An infinite chain with unequal bonds of BP, with a cell of 8.1 bohr and model ions

The chain runs along x with period a = 8.1 bohr, and each cell holds B at (0, 0, 0) and P at (0.4, 0, 0), given as (x/a, y, z) with y and z in bohr. The atoms are clamped model ions, with Z = 3, r_c = 0.9 for B, and Z = 5, r_c = 0.9 for P. They repel as point charges, and attract an electron by −Z[erf(2r/r_c + 2) + erf(2r/r_c − 2)]/2r. Electrons, N = 8 per cell, move in all of three-dimensional space with kinetic energy p²/2 and repulsion 1/r (atomic units). Bound the ground-state energy per cell, e, in the limit of long periodic supercells. Then do the same for a second geometry (zigzag chain), with N = 8. That chain runs along x with period a = 6.1 bohr, and each cell holds B at (0, 0.95, 0) and P at (1/2, −0.95, 0), given as (x/a, y, z) with y and z in bohr.

Bounds are rounded outwards (lower ones down, upper ones up). Gaps, percentages and bounds on energy differences come from the printed numbers.

From below. Replace the repulsion by erf(r/s)/r with s = 1.7, which is smaller and has a positive Fourier transform. Its energy then lies above its tangent at any reference charge (Onsager). Neutralize each ion by Gaussian clouds ∝ exp(−r²/w²), with the charges B 1.6 (w = 1.7) + 1.4 (w = 2.9); P 5 (w = 1.8). The electrons become independent, and a cloud of charge q adds q erf(r/√(w² + s²))/r to its ion's potential, which makes it short-ranged:

r | 0.5 | 1 | 2 | 3 | 5
B | 0.58 | −0.70 | −0.47 | −0.14 | −0.011
P | 1.2 | −0.96 | −0.63 | −0.14 | −0.0043

The constants per cell are −N/(s√π) = −2.655 for the electrons' self-energy, −6.018 for the clouds', and 0.954 from the leftover repulsions Σqq′ erfc(d/√(w² + w′² + s²))/d between sites at distance d. They come from these pairs, at unrounded d:

pair | d | number per cell | energy
B–P | 3.240 | 1 | 0.810
B–P | 4.860 | 1 | 0.139
B–B | 8.100 | 1 | 0.004
others | – | – | 0.0006

Neumann walls can only lower the levels, so cut space at a centred tube of cross-section 11 × 11. Outside it the potential exceeds −0.0072, so nothing there lies below the Fermi level, −0.149. Each screened ion's potential is negative from the walls on, so adding its mirror images lowers the potential inside and makes it periodic. Those bands are certified with 2660 cosine and plane waves, where a Schur complement for the others costs 0.0021, and on 16 k-points, where concavity in k costs 0.0024. With both allowances they sum to at least −2.496, and the occupied ones, with all but the farthest waves' part of that complement, are:

band | parity | near k = 0 | sampled range | electrons | energy
1 | even in y, even in z | −0.618 | −0.618 to −0.608 | 2 | −1.227
2 | even in y, even in z | −0.252 | −0.352 to −0.252 | 2 | −0.619
3 | odd in y, even in z | −0.172 | −0.172 to −0.149 | 1.87 | −0.304
4 | even in y, odd in z | −0.172 | −0.172 to −0.149 | 1.88 | −0.304
5 | even in y, even in z | −0.157 | −0.157 to 0.039 | 0.25 | −0.039
The energies total −2.493. Concavity, the farthest waves and rounding take off another 0.003.

From above. Take Bloch orbitals that vanish on the walls (2267 waves, periodic parts frozen around each of 6 k-points). Confining the electric field to the tube can only raise its energy (Thomson), which bounds the electrostatics by an Ewald sum over mirror images, whose cores only repel. The freezing damps exchange at separation r by no more than a factor 1 − (r/26)², and what lies beyond is negative and dropped.

trial state | kinetic | ions and Hartree ≤ | exchange ≤ | e ≤ | time
unpolarized | 3.158 | −9.215 | −2.055 | −8.11 | 4 s

The lower bound depends on the clouds as follows, each with its own s. The sums list the three constants in the order above, and gaps are relative to the trial state's exchange energy.

clouds | s | constants + bands | e ≥ | gap to −8.11, over 2.055 | time
points (w = 0) | 2.5 | −1.805 − 7.673 + 0.328 − 2.129 | −11.28 | 154% | 7 s
B 3 (w = 2.1); P 5 (w = 1.8) | 1.7 | −2.655 − 6.092 + 0.839 − 2.308 | −10.22 | 103% | 6 s
B 1.6 (w = 1.7) + 1.4 (w = 2.9); P 5 (w = 1.8) | 1.7 | −2.655 − 6.018 + 0.954 − 2.496 | −10.22 | 103% | 8 s

At fixed clouds, s trades two losses, measured here in the best trial state: the dropped repulsion erfc(r/s)/r, mirror images included, and the energy of the density's fluctuations about its mean.

s | dropped repulsion | fluctuations | constants + bands | e ≥
0.77 | 0.179 | 3.96 | −5.862 − 6.874 + 0.688 − 0.669 | −12.72
1.2 | 0.436 | 2.03 | −3.761 − 6.516 + 0.786 − 1.252 | −10.75
1.7 | 0.866 | 1.12 | −2.655 − 6.018 + 0.954 − 2.496 | −10.22
2.1 | 1.28 | 0.763 | −2.149 − 5.604 + 1.125 − 3.744 | −10.38
2.5 | 1.74 | 0.548 | −1.805 − 5.203 + 1.324 − 5.082 | −10.77

The walls can also be moved in. The spreads are the electrons' uncertified rms y and z.

tube | potential outside ≥ | e ≥ (Neumann) | spread | e ≤ (Dirichlet) | spread
7 × 7 | −0.14 | −10.53 | 1.45, 1.45 | −7.71 | 1.22, 1.22
9 × 9 | −0.033 | −10.27 | 1.44, 1.44 | −8.04 | 1.37, 1.30
11 × 11 | −0.0072 | −10.22 | 1.41, 1.41 | −8.11 | 1.43, 1.35

So −10.22 ≤ e ≤ −8.11, a gap of 0.264 per electron. Per cell it is 103% of the trial exchange energy and 26% of the upper bound's size. Narrowing the tube to 7 × 7 costs 0.31 below and 0.40 above. At s = 1.7 the two losses make up 41.0% and 53.1% of the gap, and the band sum's allowances 0.2%, which leaves 5.7% for the rest.

The second chain. With s = 1.7 and the clouds B 3 (w = 2); P 5 (w = 1.8), the pair terms include 0.921 from 2 B–P at 3.593, 0.013 from 1 B–B at 6.100 and 0.020 from 1 P–P at 6.100. In a tube of 13 × 11, the floor outside is −0.0033 and the bands fill to −0.0979:

band | parity | near k = 0 | sampled range | electrons | energy
1 | even in z | −0.627 | −0.627 to −0.544 | 2 | −1.185
2 | even in z | −0.229 | −0.437 to −0.229 | 2 | −0.651
3 | even in z | −0.175 | −0.205 to −0.142 | 2 | −0.359
4 | odd in z | −0.179 | −0.179 to −0.098 | 2 | −0.291
The energies total −2.486. Concavity, the farthest waves and rounding take off another 0.003.

trial state | kinetic | ions and Hartree ≤ | exchange ≤ | e ≤ | time
unpolarized | 3.264 | −9.315 | −2.126 | −8.17 | 1 s

clouds | s | constants + bands | e ≥ | gap to −8.17, over 2.126 | time
points (w = 0) | 2.4 | −1.881 − 7.993 + 0.288 − 1.896 | −11.49 | 156% | 2 s
B 3 (w = 2); P 5 (w = 1.8) | 1.7 | −2.655 − 6.147 + 0.954 − 2.489 | −10.34 | 102% | 2 s
B 1.7 (w = 1.9) + 1.3 (w = 2.3); P 5 (w = 1.8) | 1.7 | −2.655 − 6.107 + 1.006 − 2.580 | −10.34 | 102% | 2 s

s | dropped repulsion | fluctuations | constants + bands | e ≥
0.77 | 0.193 | 3.90 | −5.862 − 7.036 + 0.589 − 0.538 | −12.85
1.2 | 0.477 | 1.98 | −3.761 − 6.665 + 0.722 − 1.097 | −10.81
1.7 | 0.961 | 1.09 | −2.655 − 6.147 + 0.954 − 2.489 | −10.34
2.1 | 1.44 | 0.735 | −2.149 − 5.716 + 1.198 − 3.912 | −10.58
2.5 | 1.99 | 0.526 | −1.805 − 5.298 + 1.488 − 5.453 | −11.07

tube | potential outside ≥ | e ≥ (Neumann) | spread | e ≤ (Dirichlet) | spread
9 × 7 | −0.12 | −10.52 | 1.59, 1.41 | −7.91 | 1.55, 1.21
11 × 9 | −0.022 | −10.37 | 1.56, 1.42 | −8.13 | 1.62, 1.33
13 × 11 | −0.0033 | −10.34 | 1.54, 1.40 | −8.17 | 1.66, 1.38

So −10.34 ≤ e ≤ −8.17, a gap of 0.271 per electron. Per formula unit, the second energy minus the first lies between −2.23 and 2.05, though the upper bounds alone differ by −0.06.